The order of the low levels of BeHeH⁵⁺ (line, R = 0.6 bohr)

Two electrons move in the continuum around fixed nuclei: Be, H and He lie on a line in that order, with spacing R, where R = 0.6. In atomic units Ĥ = h₁ + h₂ + 1/r₁₂, with h = −∇²/2 − 4/r_Be − 1/r_H − 2/r_He. Energies omit the nuclear repulsion, 2/0.6 + 4/0.6 + 8/1.2 ≈ 16.667. The point group is C∞v, of whose rotations about the z axis only multiples of 45° are used to sort the states. Levels are numbered 1¹Σ⁺, 2¹Σ⁺, … in each sector. How much of their order can be proved?

Bounds are rounded outwards (lower ones down, upper ones up). Gaps come from the printed numbers.

The states of h below −1.27 are counted by the eigenvalues above 1 of its Birman–Schwinger kernel. Expanding that in 1950 Sturmians, with a bound on the rest, shows that eigenvalue number 30 is at most 0.971, so there are only 29: 9×σ + 6×π + 3×δ + φ. Gaussian orbitals |i⟩ approximate those, and 4×σ + 2×π + δ more allow for correlation. Bounds on their residuals prove h ≥ Σ eᵢ|i⟩⟨i| − 1.27(1 − P), where P projects on all 39. These are the main ones used below, with their radius about the centre of charge, their mean inverse distance from each kind of centre (which shows where they sit) and their e:

orbital | √⟨r²⟩ | ⟨1/r_Be⟩ | ⟨1/r_H⟩ | ⟨1/r_He⟩ | e
1σ | 0.563 | 3.92 | 1.82 | 0.91 | −11.439
2σ | 0.833 | 1.30 | 1.89 | 2.21 | −6.866
1π | 1.07 | 1.19 | 1.15 | 0.87 | −4.516
3σ | 1.42 | 1.13 | 1.01 | 0.71 | −3.898
4σ | 1.3 | 1.13 | 1.08 | 1.25 | −3.459
5σ | 1.9 | 0.67 | 0.75 | 0.79 | −2.784
2π | 1.6 | 0.77 | 0.78 | 0.81 | −2.779
1δ | 1.8 | 0.65 | 0.66 | 0.59 | −2.427
3π | 2.3 | 0.60 | 0.59 | 0.50 | −2.225

Without repulsion a configuration has its bare energy, the sum of its e. A state with an electron outside P is only known to lie above −11.439 − 1.27 = −12.709, a ceiling on every bound from these orbitals. Bazley's projection restores part of the repulsion: by Cauchy–Schwarz, 1/r₁₂ is at least the operator that is (Q r₁₂ Q)⁻¹ on a set Q of configurations and 0 elsewhere, so that replacement lowers every level. Here Q holds all 1521 products, and the true Ĥ in the same space gives upper bounds (26 s). Each gap is relative to the level's distance below the one-electron ion at −11.437.

level | leading configuration (uncertified) | its bare energy | lower | upper | gap
1¹Σ⁺ | (1σ)² 97% | −11.439 − 11.439 = −22.878 | −20.751 | −20.560 | 2.1%
1³Σ⁺ | 1σ 2σ 99% | −11.439 − 6.866 = −18.305 | −17.327 | −17.308 | 0.32%
2¹Σ⁺ | 1σ 2σ 96% | −11.439 − 6.866 = −18.305 | −17.089 | −17.012 | 1.4%
1³Π | 1σ 1π 98% | −11.439 − 4.516 = −15.955 | −14.966 | −14.946 | 0.57%
1¹Π | 1σ 1π 95% | −11.439 − 4.516 = −15.955 | −14.856 | −14.810 | 1.4%
2³Σ⁺ | 1σ 3σ 96% | −11.439 − 3.898 = −15.337 | −14.471 | −14.447 | 0.80%
3¹Σ⁺ | 1σ 3σ 91% | −11.439 − 3.898 = −15.337 | −14.372 | −14.309 | 2.2%
3³Σ⁺ | 1σ 4σ 95% | −11.439 − 3.459 = −14.898 | −14.069 | −14.037 | 1.2%
4¹Σ⁺ | 1σ 4σ 90% | −11.439 − 3.459 = −14.898 | −13.957 | −13.874 | 3.4%
4³Σ⁺ | 1σ 5σ 96% | −11.439 − 2.784 = −14.223 | −13.632 | −13.614 | 0.83%
5¹Σ⁺ | 1σ 5σ 94% | −11.439 − 2.784 = −14.223 | −13.613 | −13.582 | 1.4%
2³Π | 1σ 2π 96% | −11.439 − 2.779 = −14.218 | −13.537 | −13.510 | 1.3%
2¹Π | 1σ 2π 93% | −11.439 − 2.779 = −14.218 | −13.516 | −13.478 | 1.9%
1³Δ | 1σ 1δ 96% | −11.439 − 2.427 = −13.866 | −13.267 | −13.250 | 0.94%
1¹Δ | 1σ 1δ 96% | −11.439 − 2.427 = −13.866 | −13.264 | −13.246 | 1.0%
3³Π | 1σ 3π 94% | −11.439 − 2.225 = −13.664 | −13.139 | −13.122 | 1.0%
3¹Π | 1σ 3π 90% | −11.439 − 2.225 = −13.664 | −13.114 | −13.086 | 1.7%

The same calculation puts every other level at −12.961 or above, so exactly 5·1 + 4·2 + 4·3 + 4·6 = 49 states lie lower, counting each level's spin and spatial degeneracy. The proved order is 1¹Σ⁺ < 1³Σ⁺ < 2¹Σ⁺ < 1³Π < 1¹Π < 2³Σ⁺ < 3¹Σ⁺ < 3³Σ⁺ < 4¹Σ⁺ < 4³Σ⁺ < 5¹Σ⁺ < {2³Π, 2¹Π} < {1³Δ, 1¹Δ} < 3³Π < 3¹Π, with overlapping enclosures in braces.

Separate Temple–Lehmann bounds with correlated Gaussians narrow 1¹Σ⁺ to [−20.5716030, −20.5715794], 1³Σ⁺ to [−17.310280, −17.310179] and 1³Π to [−14.949777, −14.949149].

Where one configuration makes up at least half of both a triplet and a singlet of the same symmetry, the best of these enclosures test Hund's rule. The means are those of the pure configuration in each spin:

configuration | levels | ⟨r₁₂⟩ | ⟨1/r₁₂⟩ | singlet − triplet | lower level
1σ 2σ | 1³Σ⁺, 2¹Σ⁺ | 1.13, 1.01 | 1.01, 1.35 | [0.221179, 0.298280] | triplet
1σ 1π | 1³Π, 1¹Π | 1.13, 1.04 | 1.05, 1.25 | [0.093149, 0.139777] | triplet
1σ 3σ | 2³Σ⁺, 3¹Σ⁺ | 1.30, 1.25 | 0.933, 1.13 | [0.075, 0.162] | triplet
1σ 4σ | 3³Σ⁺, 4¹Σ⁺ | 1.39, 1.35 | 0.885, 1.07 | [0.080, 0.195] | triplet
1σ 5σ | 4³Σ⁺, 5¹Σ⁺ | 1.92, 1.92 | 0.622, 0.662 | [0.001, 0.050] | triplet
1σ 2π | 2³Π, 2¹Π | 1.63, 1.62 | 0.735, 0.779 | [−0.006, 0.059] | undecided
1σ 1δ | 1³Δ, 1¹Δ | 1.79, 1.79 | 0.649, 0.657 | [−0.014, 0.021] | undecided
1σ 3π | 3³Π, 3¹Π | 2.21, 2.20 | 0.565, 0.611 | [0.008, 0.053] | triplet